Casimir bounds for Fe₄Mo as a sulfide-bridged cubane with a dangling site

Sites 1, 2, 3 are Fe²⁺ (s = 2); site 4 is Fe³⁺ (s = 5/2); site 5 is Mo³⁺ (s = 3/2). H = Σ J Sᵢ·Sⱼ over 7 bonds (model values, cm⁻¹):
J = 300 on 4–5
J = 150 on 1–4, 2–4, 3–4
J = 100 on 1–2, 1–3, 2–3
Bound E₀, the lowest of its 3000 energies, by splitting H into solvable pieces.

Bounds are rounded outwards (lower ones down, upper ones up). Gaps, the slack and its shares come from the printed numbers.

If H is a sum of pieces, E₀ is at least the sum of their lowest eigenvalues. S(A) sums the spins on the sites A, so S(A)² = Σ s(s+1) + 2Σ Sᵢ·Sⱼ. Two such spins of sizes a and b, coupled to c (written a ⊗ b → c), have S(A)·S(B) = [c(c+1) − a(a+1) − b(b+1)]/2. Images are under the 6 symmetries generated by (2 3) and (1 2).

Minimizing each bond, E₀ ≥ −3×100×2×(2 + 1) − 3×150×2×(5/2 + 1) − 300×(3/2)×(5/2 + 1) = −6525. That would need S₄·S(1,2,3,5) = −3×7 − 5.25 = −26.25, below its minimum −21.25.

A star is a site with some of its neighbours. A linear program shares the couplings among stars:
  100 S₄·S(1,2,3,5) ≥ −100×(5/2)×(15/2 + 1) = −2125
  50 S₁·S(2,3,4) ≥ −50×2×(13/2 + 1) = −750; likewise S₂·S(1,3,4) and S₃·S(1,2,4)
  200 S₄·S₅ ≥ −200×(3/2)×(5/2 + 1) = −1050
Pairs in several pieces get their full J: 2×50 = 100 on 1–2; 100 + 50 = 150 on 1–4; 200 + 100 = 300 on 4–5 (and pairs equivalent by symmetry). So E₀ ≥ −2125 − 3×750 − 1050 = −5425. No weights do better: ⟨Sᵢ·Sⱼ⟩ = −29/6 on 1–2, 1–3, 2–3; −16/3 on 1–4, 2–4, 3–4; −5.25 on 4–5 obeys all such inequalities at this energy. But it makes S(1,2,3,4)² = 26.75 + 2×(−3×29/6 − 3×16/3) = −34.25, below its minimum 0.75.

Adding triangles and tetrahedra:
  50 S₄·S(1,2,3,5) ≥ −50×(5/2)×(15/2 + 1) = −1062.5
  50 S(1,2,3,4)² ≥ 50×(1/2)×(3/2) = 37.5
  250 S₄·S₅ ≥ −250×(3/2)×(5/2 + 1) = −1312.5
Pairs in several pieces get their full J: 100 + 50 = 150 on 1–4; 250 + 50 = 300 on 4–5. Subtract the squares' s(s+1) terms, 50×8.75 + 150×6 = 1337.5. So E₀ ≥ −1062.5 + 37.5 − 1312.5 − 1337.5 = −3675. Bicliques such as S(1,2)·S(3,4) gain nothing.

S(A)², S(B)² and S(A)·S(B) commute, so mixed pieces are solvable too, bonded or not:
  150 S₄·S(1,2,3,5) + 35 S(1,2,3,5)² is least at 5/2 ⊗ 9/2 → 2: 150×(−13.75) + 35×24.75 = −1196.25
  −70 S₅·S(1,2,3) + 15 S(1,2,3)² is least at 3/2 ⊗ 3 → 9/2: −70×4.5 + 15×12 = −135
  150 S₄·S₅ ≥ −150×(3/2)×(5/2 + 1) = −787.5
Pairs in several pieces get their full J: 70 + 30 = 100 on 1–2; 70 − 70 = 0 on 1–5; 2×150 = 300 on 4–5. Subtract the squares' s(s+1) terms, 150×6 + 35×3.75 = 1031.25. So E₀ ≥ −1196.25 − 135 − 787.5 − 1031.25 = −3150.

Any state's mean energy bounds E₀ from above. A collinear state with 2, 4 down frustrates 1–3, 2–4 and gives −1125 − 2×750 − 2×400 + 400 + 750 = −2275. In a coupled state Sᵢ acts as gᵢS(A) (projection theorem), with g = 1 at first. Joining A to B adds the energy K times the product S(A)·S(B), where K = Σ J gᵢgⱼ over the bonds between them:
  Align S(1,2) to 4: g = 1/2, inner bonds 100×4 = 400.
  S(1,2) with S₃, 4 ⊗ 2 → 3: product (12 − 20 − 6)/2 = −7, K = 2×100×(1/2) = 100, energy −700; g scales by (20 − 7)/12 = 13/12 and −1/12.
  S(1,2,3) with S₅, 3 ⊗ 3/2 → 9/2: product (24.75 − 12 − 3.75)/2 = 4.5, K = 0, energy 0; g scales by (12 + 4.5)/24.75 = 2/3 and 1/3.
  S(1,2,3,5) with S₄, 9/2 ⊗ 5/2 → 2: product (6 − 24.75 − 8.75)/2 = −13.75, K = 2×150×(13/36) + 150×(−1/18) + 300×(1/3) = 200, energy −2750.
So E₀ ≤ 400 − 700 − 2750 = −3050, with S = 2.

method | certified E₀ | relative gap to −3080.8
7 bonds | ≥ −6525.0 | 112%
+ 23 stars | ≥ −5425.0 | 76%
+ 5 triangles and tetrahedra | ≥ −3675.0 | 19%
+ 3 bicliques | ≥ −3675.0 | 19%
3 pieces as above | ≥ −3150.0 | 2.2%
SDP, ⟨O†O⟩ ≥ 0 for O linear in the spins (4 moments, <0.1 s) | ≥ −3602.9 | 17%
SDP, O quadratic (20 moments, <0.1 s) | ≥ −3083.3 | 0.081%
collinear | ≤ −2275.0 | 26%
coupled | ≤ −3050.0 | 1.0%
diagonalization (blocks ≤ 66, <0.1 s) | −3080.9 to −3080.8 | 0

Uncertified ⟨Sᵢ·Sⱼ⟩, averaged over images, in one of the degenerate ground states (coupled state in brackets): −1.00 (−1.00) on 1–2, −2.89 (−3.06) on 1–4, −4.93 (−4.58) on 4–5. The last split's slack, −3080.8 + 3150 = 69.2, divides among its pieces by how far their means in that state (from unrounded correlations) exceed their minima:
piece | mean | minimum | share with images
150 S₄·S₅ | −739.3 | −787.5 | 70%
150 S₄·S(1,2,3,5) + 35 S(1,2,3,5)² | −1185 | −1196.25 | 16%
−70 S₅·S(1,2,3) + 15 S(1,2,3)² | −125.2 | −135 | 14%

Diagonalization finds S = 2 for the ground state. It puts other total spins, led by 3, above −3036.0, so at least 44.8 cm⁻¹ higher.